A ladder of bounds on the lowest ¹Σg⁺, ³Σu⁺ and ¹Σu⁺ levels of Li₂He₂⁸⁺ (line with spacings R, 2R/3 and R, R = 1 bohr)

Two electrons move in the continuum around fixed nuclei: He(1), Li(1), Li(2) and He(2) lie on a line in that order, with spacings R, 2R/3 and R, where R = 1. In atomic units Ĥ = h₁ + h₂ + 1/r₁₂, with h = −∇²/2 − 2/r_He(1) − 3/r_Li(1) − 3/r_Li(2) − 2/r_He(2). Energies omit the nuclear repulsion, 9/0.6667 + 2·6/1 + 2·6/1.6667 + 4/2.6667 ≈ 34.20. The point group is D∞h, of whose rotations about the z axis only multiples of 45° are used to sort the states. In each of the sectors ¹Σg⁺ (totally symmetric), ³Σu⁺ (transforming like z) and ¹Σu⁺, the levels are E₀ ≤ E₁ ≤ …, with each multiplet counted once. Enclose E₀.

Bounds are rounded outwards (lower ones and ρ down, upper ones up). Percentage gaps come from the printed numbers.

The simplest bound unites the centres. With the hydrogen-like g_A = −∇²/2 − 10/r_A, h = (1/5)g_He(1) + (3/10)g_Li(1) + (3/10)g_Li(2) + (1/5)g_He(2), so dropping the repulsion and filling each g's shells gives at least −100 for singlets (1s²) and −62.5 for triplets (1s 2s). The states of h below −2.27 are counted by the eigenvalues above 1 of its Birman–Schwinger kernel. Expanding that in 2024 Sturmians, with a bound on the rest, shows that eigenvalue number 31 is at most 0.982, so there are only 30: 6×σg + 4×σu + 4×πu + 2×πg + 2×δg + δu + φu. Gaussian orbitals |i⟩ approximate those, and 2×σu + 2×πu + 2×σg + πg + δg more allow for correlation. Bounds on their residuals prove h ≥ Σ eᵢ|i⟩⟨i| − 2.27(1 − P), where P projects on all 42. These are the main ones used below, with their radius about the centre of charge, their mean inverse distance from each kind of centre (which shows where they sit) and their e:

orbital | √⟨r²⟩ | ⟨1/r_He(1)⟩ | ⟨1/r_Li(1)⟩ | e
1σg | 0.525 | 0.78 | 2.56 | −13.039
1σu | 0.810 | 0.95 | 2.03 | −9.568
2σg | 1.34 | 1.35 | 0.98 | −7.191
2σu | 1.4 | 1.31 | 1.19 | −6.199
3σg | 1.4 | 0.68 | 0.96 | −5.146
3σu | 1.9 | 0.71 | 0.63 | −3.648

¹Σg⁺ has 8·9/2 (σg⊗σg) + 6·7/2 (σu⊗σu) + 6·7/2 (πu⊗πu) + 3·4/2 (πg⊗πg) + 3·4/2 (δg⊗δg) + 1·2/2 (δu⊗δu) + 1·2/2 (φu⊗φu) = 92 configurations. ³Σu⁺ has 8·6 (σg⊗σu) + 6·3 (πu⊗πg) + 3·1 (δg⊗δu) = 69 configurations. ¹Σu⁺ has 8·6 (σg⊗σu) + 6·3 (πu⊗πg) + 3·1 (δg⊗δu) = 69 configurations. Without repulsion a configuration has its bare energy, the sum of its e. A state with an electron outside P is only known to lie above −13.039 − 2.27 = −15.309, a ceiling on every bound from these orbitals. Bazley's projection restores part of the repulsion: by Cauchy–Schwarz, 1/r₁₂ is at least the operator that is (Q r₁₂ Q)⁻¹ on a set Q of configurations and 0 elsewhere, so that replacement lowers every level.

Alone in Q, a configuration is lifted by 1/⟨r₁₂⟩, which is less than its true ⟨1/r₁₂⟩, while the others stay at their bare energies. The lowest few are:

sector | configuration | bare | ⟨r₁₂⟩ | bare + 1/⟨r₁₂⟩ | ⟨1/r₁₂⟩
¹Σg⁺ | (1σg)² | −13.039 − 13.039 = −26.078 | 0.6732 | −24.59 | 1.97
¹Σg⁺ | 1σg 2σg | −13.039 − 7.191 = −20.230 | 1.332 | −19.48 | 0.998
¹Σg⁺ | (1σu)² | −9.568 − 9.568 = −19.136 | 1.017 | −18.15 | 1.42
¹Σg⁺ | 1σg 3σg | −13.039 − 5.146 = −18.185 | 1.356 | −17.45 | 0.942
³Σu⁺ | 1σg 1σu | −13.039 − 9.568 = −22.607 | 1.029 | −21.64 | 1.13
³Σu⁺ | 1σg 2σu | −13.039 − 6.199 = −19.238 | 1.410 | −18.53 | 0.858
³Σu⁺ | 1σu 2σg | −9.568 − 7.191 = −16.759 | 1.620 | −16.14 | 0.780
³Σu⁺ | 1σg 3σu | −13.039 − 3.648 = −16.687 | 1.866 | −16.15 | 0.613
¹Σu⁺ | 1σg 1σu | −13.039 − 9.568 = −22.607 | 0.7163 | −21.21 | 1.95
¹Σu⁺ | 1σg 2σu | −13.039 − 6.199 = −19.238 | 1.383 | −18.51 | 1.09
¹Σu⁺ | 1σu 2σg | −9.568 − 7.191 = −16.759 | 1.215 | −15.94 | 1.13
¹Σu⁺ | 1σg 3σu | −13.039 − 3.648 = −16.687 | 1.865 | −16.15 | 0.623

With Q made of all configurations of the lowest orbitals (24 s in all), each sector's first two levels are bounded as follows:

orbitals | size of Q in ¹Σg⁺ | E₀ ≥ | E₁ ≥ | size of Q in ³Σu⁺ | E₀ ≥ | E₁ ≥ | size of Q in ¹Σu⁺ | E₀ ≥ | E₁ ≥
1 | 1 | −24.593 | −20.230 | 0 | −22.607 | −19.238 | 0 | −22.607 | −19.238
2 | 2 | −24.547 | −20.230 | 1 | −21.636 | −19.238 | 1 | −21.212 | −19.238
3 | 4 | −24.514 | −19.443 | 2 | −21.605 | −19.238 | 2 | −21.205 | −19.238
5 | 5 | −24.502 | −19.443 | 2 | −21.605 | −19.238 | 2 | −21.205 | −19.238
7 | 10 | −24.464 | −19.417 | 6 | −21.577 | −18.486 | 6 | −21.102 | −18.379
13 | 14 | −24.457 | −19.416 | 8 | −21.575 | −18.486 | 8 | −21.094 | −18.379
18 | 28 | −24.441 | −19.383 | 19 | −21.564 | −18.463 | 19 | −21.077 | −18.343
30 | 49 | −24.432 | −19.375 | 34 | −21.559 | −18.460 | 34 | −21.066 | −18.339
35 | 72 | −24.374 | −19.346 | 54 | −21.542 | −18.422 | 54 | −21.014 | −18.258
42 | 92 | −24.339 | −19.335 | 69 | −21.528 | −18.412 | 69 | −20.960 | −18.228

For a normalized ψ of K symmetrized correlated Gaussians, λ = ⟨Ĥ⟩ is an upper bound and r = (Ĥ − λ)ψ is the residual. If λ < ρ ≤ E₁, then (Ĥ − E₀)(Ĥ − ρ) ≥ 0, which gives Temple's E₀ ≥ λ − ‖r‖²/(ρ − λ). Even with half its kinetic energy, h is certified to stay above −18.9. So with T the electrons' kinetic energy and any s > 0, Ĥ + c ≥ (T + s)/2 for c = 37.8 + s/2. Dividing the product by Ĥ + c discounts the residual's short wavelengths, and gives the weighted bound E₀ ≥ λ − μ(ρ + c)/(ρ − λ) for a certified μ ≥ 2⟨r|(T + s)⁻¹|r⟩. Both norms are rounded up far enough to cover the rounding of λ.

¹Σg⁺ has ρ = −19.335, s = 10 and c = 42.8:

K | λ | ‖r‖² | μ | Temple's bound | weighted bound | seconds
4 | −24.110 | 36.5 | 0.183 | −31.76 | −25.010 | 0.08
8 | −24.182 | 23.0 | 0.0573 | −28.93 | −24.460 | 0.2
16 | −24.2033 | 14.2 | 0.0151 | −27.13 | −24.2761 | 0.4
32 | −24.20891 | 5.51 | 0.00191 | −25.34 | −24.21811 | 1.3
64 | −24.20958 | 2.25 | 0.000209 | −24.672 | −24.21059 | 4.3
128 | −24.2096543 | 0.869 | 1.66×10⁻⁵ | −24.388 | −24.2097343 | 14
256 | −24.20965986 | 0.417 | 1.57×10⁻⁶ | −24.2953 | −24.20966742 | 51

In the last row ρ − λ = 4.87465986, so the weighted bound subtracts 1.57×10⁻⁶·23.465/4.87465986 ≤ 0.00000756.

³Σu⁺ has ρ = −18.412, s = 10 and c = 42.8:

K | λ | ‖r‖² | μ | Temple's bound | weighted bound | seconds
4 | −21.310 | 37.1 | 0.277 | −34.2 | −23.642 | 0.08
8 | −21.446 | 28.1 | 0.101 | −30.71 | −22.258 | 0.2
16 | −21.484 | 13.0 | 0.0208 | −25.72 | −21.650 | 0.5
32 | −21.4925 | 6.49 | 0.00378 | −23.60 | −21.5225 | 1.1
64 | −21.49399 | 2.65 | 0.000408 | −22.354 | −21.49722 | 2.9
128 | −21.494140 | 1.23 | 3.15×10⁻⁵ | −21.894 | −21.494390 | 11
256 | −21.4941513 | 0.401 | 4.16×10⁻⁶ | −21.625 | −21.4941843 | 49

In the last row ρ − λ = 3.0821513, so the weighted bound subtracts 4.16×10⁻⁶·24.388/3.0821513 ≤ 0.0000330.

¹Σu⁺ has ρ = −18.228, s = 10 and c = 42.8:

K | λ | ‖r‖² | μ | Temple's bound | weighted bound | seconds
4 | −20.609 | 35.3 | 0.334 | −35.5 | −24.056 | 0.1
8 | −20.773 | 28.1 | 0.130 | −31.9 | −22.029 | 0.3
16 | −20.820 | 17.2 | 0.0373 | −27.46 | −21.174 | 0.5
32 | −20.8348 | 7.80 | 0.00640 | −23.83 | −20.8952 | 1
64 | −20.83717 | 3.51 | 0.000718 | −22.19 | −20.84394 | 3.0
128 | −20.837433 | 1.32 | 6.35×10⁻⁵ | −21.344 | −20.838031 | 11
256 | −20.8374541 | 0.446 | 6.25×10⁻⁶ | −21.009 | −20.8375130 | 43

In the last row ρ − λ = 2.6094541, so the weighted bound subtracts 6.25×10⁻⁶·24.572/2.6094541 ≤ 0.0000589.

Here are the lower bounds together. In brackets is each one's gap to the best upper bound, relative to the ionization energy (the ion's ground energy, from a separate trial function, less this level's upper bound: −13.032 + 24.209 = 11.177 for ¹Σg⁺, −13.032 + 21.494 = 8.462 for ³Σu⁺, −13.032 + 20.837 = 7.805 for ¹Σu⁺).

method | ¹Σg⁺ | ³Σu⁺ | ¹Σu⁺
united centres | −100 (678%) | −62.5 (485%) | −100 (1014%)
bare | −26.078 (17%) | −22.607 (13%) | −22.607 (23%)
Bazley, one configuration | −24.593 (3.4%) | −21.636 (1.7%) | −21.212 (4.8%)
Bazley, 42 orbitals | −24.339 (1.2%) | −21.528 (0.40%) | −20.960 (1.6%)
Temple | −24.2953 (0.77%) | −21.625 (1.5%) | −21.009 (2.2%)
weighted | −24.20966742 (0.000068%) | −21.4941843 (0.00039%) | −20.8375130 (0.00075%)
E₀ ∈ | [−24.20966742, −24.20965986] | [−21.4941843, −21.4941513] | [−20.8375130, −20.8374541]

³Σu⁺ − ¹Σg⁺ is in [2.71547556, 2.71551612], and the first row whose bound on ³Σu⁺ proves that order is "bare". ¹Σu⁺ − ¹Σg⁺ is in [3.37214686, 3.37221332], and the first row whose bound on ¹Σu⁺ proves that order is "bare". Adding 34.2 for the centres puts ¹Σg⁺ above 9.990, at least 18.990 above separated ground-state Li²⁺ + Li²⁺ + He²⁺ + He²⁺ (−9/2 − 9/2 = −9). Adding 34.2 for the centres puts ³Σu⁺ above 12.705, at least 21.705 above separated ground-state Li²⁺ + Li²⁺ + He²⁺ + He²⁺. The lowest triplet is ³Σu⁺, as the same methods give ³Σg⁺ ≥ −19.428, ³Πu ≥ −18.596, ³Πg ≥ −17.023 and at least −16.354 in every other sector. The last trial functions have these means, which are not bounds (Σ runs over the electrons, and equivalent centres are averaged):

state | kinetic energy | r₁₂ | 1/r₁₂ | Σ1/r_He(1) | Σ1/r_Li(1)
¹Σg⁺ | 9.974 | 0.743 | 1.749 | 1.579 | 4.936
³Σu⁺ | 11.081 | 1.09 | 1.068 | 1.768 | 4.428
¹Σu⁺ | 9.974 | 0.886 | 1.564 | 1.825 | 4.179